Temple and Lehmann bounds for the Cornell potential for bottomonium in the s wave

In the continuum in three dimensions, H = −0.2∇² + V(r), in GeV and GeV⁻¹, for two quarks of mass 5, with V(r) = −0.25/r + 0.15r. Bound the lowest level E with ℓ = 0, using N-term polynomials in r times r e^(−r) or in r² times r e^(−0.35r²) as reduced radial functions. Errors are relative to the kinetic energy.

Bounds are rounded outwards (lower ones down, upper ones up), and Temple's parameter ρ is rounded down. Errors and the gap come from the printed numbers.

Temple's bound, E ≥ ⟨H⟩ − σ²/(ρ − ⟨H⟩) with σ² = ⟨H²⟩ − ⟨H⟩², follows from (H − E)(H − ρ) ≥ 0. It needs a ρ above ⟨H⟩ and no higher than the rest of this sector's spectrum. Interval arithmetic shows V ≥ 0.5848 − 0.82/r. That Coulomb potential, a constant plus 0.2[−b/r] with b = 4.1, adds 0.2[−b²/(2n + 2)²] to that constant for n nodes. It therefore has its second level at 0.5848 + 0.2[−(4.1/4)²] ≈ 0.3747, so take ρ = 0.37. For reference, node counting gives 0.161936873 < E < 0.161936874, with a kinetic energy near 0.230. The tables give the N-term Ritz upper bound, that state's variance and Temple bound, and Lehmann's lower bound. Brackets give errors from the middle of the node count's interval.

For u = r e^(−r), Hu/u = 0.15/r − 0.2 + 0.15r. ⟨1/r⟩ = 1 and ⟨r⟩ = 3/2 = 1.5, so ⟨H⟩ ≈ 0.175000. The square is 0.0225/r² − 0.06/r + 0.085 − 0.06r + 0.0225r², so ⟨H²⟩ ≈ 0.045000 − 0.060000 + 0.085000 − 0.090000 + 0.067500 ≈ 0.047500 and σ² ≈ 0.016875. Temple subtracts 0.016875/0.19500 ≈ 0.08654.
With u normalized and ru added, the matrices of 1, H and H² are S ≈ [[1, 1.5], [1.5, 3]], H ≈ [[0.175, 0.3], [0.3, 0.95]] and G ≈ [[0.0475, 0.04875], [0.04875, 0.50375]]. From the unrounded entries, Ritz's equation is λ² − 0.766667λ + 0.101667 ≈ 0. Lehmann's bound, the best Temple bound in the span, is the root below ρ of det(G − ρH − λ(H − ρS)), here λ² − 1.73470λ + 0.192206 ≈ 0.
N | Ritz | its σ² | its Temple bound | Lehmann
1 | 0.175 (5.7%) | 0.0169 | 0.088 (32%) | 0.088 (32%)
2 | 0.1706 (3.8%) | 0.0297 | 0.021 (61%) | 0.118 (19%)
3 | 0.1648 (1.2%) | 0.00635 | 0.133 (13%) | 0.1545 (3.2%)
4 | 0.16214 (0.088%) | 0.000280 | 0.1607 (0.54%) | 0.16105 (0.39%)
6 | 0.161981 (0.019%) | 0.000327 | 0.1604 (0.67%) | 0.16156 (0.16%)
8 | 0.16193747 (0.00026%) | 3.38×10⁻⁶ | 0.161921 (0.0069%) | 0.1619300 (0.0030%)
At N = 8 (70 ms), the Ritz state's innermost 1% of probability carries 63% of σ², and its outermost 1% carries 23%. The node count's ρ = 0.533 would take Lehmann's bound to 0.1619356 (0.00055%).

For u = r e^(−0.35r²), Hu/u = −0.25/r + 0.42 + 0.15r − 0.098r². ⟨1/r⟩ = √70/(5√π) ≈ 0.944070, ⟨r⟩ = 2√70/(7√π) ≈ 1.34867 and ⟨r²⟩ = 15/7 ≈ 2.14286, so ⟨H⟩ ≈ 0.176283. The square is 0.0625/r² − 0.21/r + 0.1014 + 0.175r − 0.05982r² − 0.0294r³ + 0.009604r⁴, so ⟨H²⟩ ≈ 0.08750 − 0.19825 + 0.10140 + 0.23602 − 0.12819 − 0.11329 + 0.07350 ≈ 0.05869 and σ² ≈ 0.02761. Temple subtracts 0.02761/0.1937 ≈ 0.1425.
Adding r²u gives S ≈ [[1, 2.14286], [2.14286, 7.65306]], H ≈ [[0.176283, 0.390834], [0.390834, 2.69239]] and G ≈ [[0.0586887, 0.1024], [0.1024, 1.40729]]. From the unrounded entries, Ritz's equation is λ² − 0.773053λ + 0.105145 ≈ 0. Lehmann's is λ² − 0.836739λ + 0.0331872 ≈ 0.
N | Ritz | its σ² | its Temple bound | Lehmann
1 | 0.177 (6.5%) | 0.0276 | 0.033 (56%) | 0.033 (56%)
2 | 0.177 (6.5%) | 0.0282 | 0.030 (57%) | 0.041 (53%)
3 | 0.1677 (2.5%) | 0.0239 | 0.049 (49%) | 0.074 (38%)
4 | 0.1666 (2.0%) | 0.0234 | 0.051 (48%) | 0.074 (38%)
6 | 0.1646 (1.2%) | 0.0211 | 0.061 (44%) | 0.083 (34%)
8 | 0.1637 (0.77%) | 0.0194 | 0.069 (40%) | 0.089 (32%)
At N = 8 (80 ms), the Ritz state's innermost 1% of probability carries 82% of σ², and its outermost 1% carries 1%.

With ρ = 0.37, the tables give at best 0.1619300 ≤ E ≤ 0.16193747, a gap of 0.0032%.